A renormalized lower bound for the J₁–J₂ XX chain

Each site n ∈ ℤ has a spin ½, with Pauli matrices Xₙ, Yₙ, Zₙ, and

H = Σₙ [XₙXₙ₊₁ + YₙYₙ₊₁ − 1.5 (XₙXₙ₊₂ + YₙYₙ₊₂)].

Bound the ground-state energy per site, e, by consistent marginals that a matrix-product tensor compresses.

Bounds are rounded outwards (lower ones down, upper ones up). Gaps come from the printed numbers.

Turning every second spin by π about y makes the summand −XₙXₙ₊₁ + YₙYₙ₊₁ − 1.5 (XₙXₙ₊₂ + YₙYₙ₊₂), and all below is in that frame. Take the matrix-product state with A(↑) = [[5, 2], [2, −3]] and A(↓) = [[−5, 2], [2, 3]]. On the entries 11, 12, 22 of a symmetric M, its transfer map M → ΣAMAᵀ is [[50, 0, 8], [0, −22, 0], [8, 0, 18]], with leading eigenvalue 34 + 8√5 ≈ 51.89. Contracting with the fixed point [[0.809, 0], [0, 0.191]] (shown rounded) on both sides gives ⟨XₙXₙ₊₁⟩ = 0.8193, ⟨YₙYₙ₊₁⟩ = −0.3668, ⟨XₙXₙ₊₂⟩ = 0.7668 and ⟨YₙYₙ₊₂⟩ = 0.2686, so e ≤ −2.739. Bond dimension χ = 48 gives e ≤ −2.836. The best product state found has −2.500, which puts the correlation energy at about 0.336. Gaps to −2.836, in brackets below, are fractions of that.

Minimizing the energy over density matrices of a window whose left and right marginals agree gives e ≥ −3.562 on 3 sites (216%), −3.562 on 4 (216%), −3.054 on 5 (65%), −3.051 on 6 (64%), −2.957 on 7 (36%) and −2.957 on 8 (36%), the last in 6 s.

Beyond six sites, keep only ω = (1⊗W⊗1)ρ(1⊗W⊗1)ᵀ, of side 4χ², where W sends the inner spins to the product of their matrices: ↑↑ → [[29, 4], [4, 13]], ↑↓ → [[−21, 16], [−16, −5]], ↓↑ → [[−21, −16], [16, −5]], ↓↓ → [[29, −4], [−4, 13]], and so on. If R and L multiply in one more spin's matrix on the right and on the left, the next length's ω′ ⪰ 0 has tr_right ω′ = (1⊗R)ω(1⊗R)ᵀ and tr_left ω′ = (L⊗1)ω(L⊗1)ᵀ. The state is also averaged over the rotation by π about z and the rotation by π about x, which the six-site ρ must respect. The true state meets all these conditions whatever the tensor, so each entry below is a lower bound on e. A column ends when it stalls, closes the gap or reaches a preset length.

sites | side of ρ | the tensor above | a χ = 3 tensor with energy −2.791 | a χ = 4 tensor with energy −2.825
8 | 256 | −2.970 (40%), 0.09 s | −2.957 (36%), 0.2 s | −2.957 (36%), 2 s
12 | 4096 | −2.933 (29%), 0.1 s | −2.905 (21%), 0.9 s | −2.889 (16%), 9 s
16 | 65536 | −2.923 (26%), 0.2 s | −2.892 (17%), 1 s | −2.869 (9.8%), 15 s
24 | 2²⁴ | −2.918 (24%), 0.3 s | −2.886 (15%), 3 s | −2.857 (6.3%), 31 s
32 | 2³² | −2.917 (24%), 0.4 s | −2.884 (14%), 4 s | not run

Compression leaves a gap of 0.021 at best in this table, 5.8 times smaller than the 0.121 of eight full sites. A random χ = 2 tensor gives −2.933 (29%) on 12 sites. Altogether −2.857 ≤ e ≤ −2.836. The lower bound comes from the table's entry for 24 sites and χ = 4, and the upper from the state with χ = 48, by separate certificates that are not printed.

uncertified mean, in the turned frame | optimum on 24 sites, χ = 4 | a trial state of large χ
XₙXₙ₊₁ | 0.5597 | 0.5941
YₙYₙ₊₁ | −0.5522 | −0.5168
XₙXₙ₊₂ | 0.5855 | 0.6137
YₙYₙ₊₂ | 0.5773 | 0.5368